A strict-correlation bound on the ground state of two electrons hopping on 5 sites of a kagome lattice

A finite lattice model has two spin-polarized electrons, at most one per site. Along two unit vectors at 60°, the sites are A (0,0), B (1,0), C (2,0), D (0,1), E (2,1):

  A B C
   D   E

The softened Coulomb pair energy 500/√(r² + 4) is rounded to w = 224, 189, 177, 151 at squared distances r² = 1, 3, 4, 7. A neutralizing background, −(2/5)Σ_j w_ij, gives the rounded site energies v = A −310, B −344, C −326, D −326, E −296. With n_i counting the particles on site i, the Hamiltonian is Ĥ = T + Σ v_i n_i + W, where W is the total repulsion and T hops with amplitude −t = −50 along the bonds AB, AD, BC, BD, CE. E₀ is its lowest eigenvalue.

Bounds are rounded outwards (lower ones down, upper ones up). Gaps come from the printed numbers.

The pair energies are
    B   C   D   E
A 224 177 224 151
B     224 224 189
C         189 224
D             177

Upper bounds. Without hopping, the best configuration (list of occupied sites) is CD, with repulsion 189 and site energy −652, so E₀ ≤ −463. A trial vector from diagonalizing 10 states gives E₀ ≤ −613.159, with ⟨n⟩ = A 0.36, B 0.34, C 0.55, D 0.36, E 0.40 (rounding makes them total 2.01). Gaps are relative to the 150.159 that hopping gains.

Lower bounds. For any potential u, Ĥ = (T + Σ (v_i + u_i) n_i) + (W − Σ u_i n_i). The first part describes free fermions, and is at least the sum of its lowest filled levels, which are rounded down here. The second is classical, and is at least its minimum over the 10 configurations.
1. Take u = 0. The filled levels sum to −439.858 − 364.522 = −804.380. The classical minimum is 151, at AE. So E₀ ≥ −653.380 (gap 27%).
2. Take u = −v, which leaves bare hopping. The filled levels sum to −110.716 − 50.000 = −160.716. The classical minimum is 189 − 652 = −463, at CD. So E₀ ≥ −623.716 (gap 7.0%).
3. Take the mean field of the trial occupations, Σ_{j≠i} w_ij ⟨n_j⟩, rounded and shifted: u = (17, 62, 0, 34, 8). The filled levels sum to −405.121 − 355.288 = −760.409. The classical minimum is 189 − 70 = 119, at BE. So E₀ ≥ −641.409 (gap 19%).
4. Maximize over u, which is Kohn–Sham theory with the strictly correlated functional, and round: u = (23, 61, 26, 35, 0). The filled levels sum to −399.281 − 346.071 = −745.352. The classical minimum is 177 − 49 = 128, at AC (tied with AE, BD, BE and CD). So E₀ ≥ −617.352 (gap 2.8%).

Before u is rounded, mixtures of the free ground states and of the classical minima share one density, A 0.34, B 0.34, C 0.54, D 0.36, E 0.42 (uncertified). The determinant of the filled levels is itself a trial state, with energy at most −612.7. The gap of 4.193 has two sources: the trial vector lies 0.352 above step 4's sum of levels and 3.841 above its classical minimum. Eight of the vector's likeliest configurations are
configuration | repulsion W | Σu | W − Σu above its minimum | probability
CD | 189 | 61 | 0 | 0.204
AC | 177 | 49 | 0 | 0.196
BC | 224 | 87 | 9 | 0.141
AE | 151 | 23 | 0 | 0.134
BE | 189 | 61 | 0 | 0.132
DE | 177 | 35 | 14 | 0.123
BD | 224 | 96 | 0 | 0.035
AB | 224 | 84 | 12 | 0.029

Changing the hopping, with u optimized anew and each gap relative to that hopping's gain:
t | E₀ ≥, with u = 0 | E₀ ≥, best u | E₀ ≤ | gap
5 | −523.5 | −473.91 | −471.55 | 28%
15 | −547.1 | −505.20 | −501.63 | 9.2%
50 | −653.4 | −617.352 | −613.159 | 2.8%
100 | −812.5 | −777.99 | −773.61 | 1.4%
300 | −1454.2 | −1420.80 | −1416.28 | 0.47%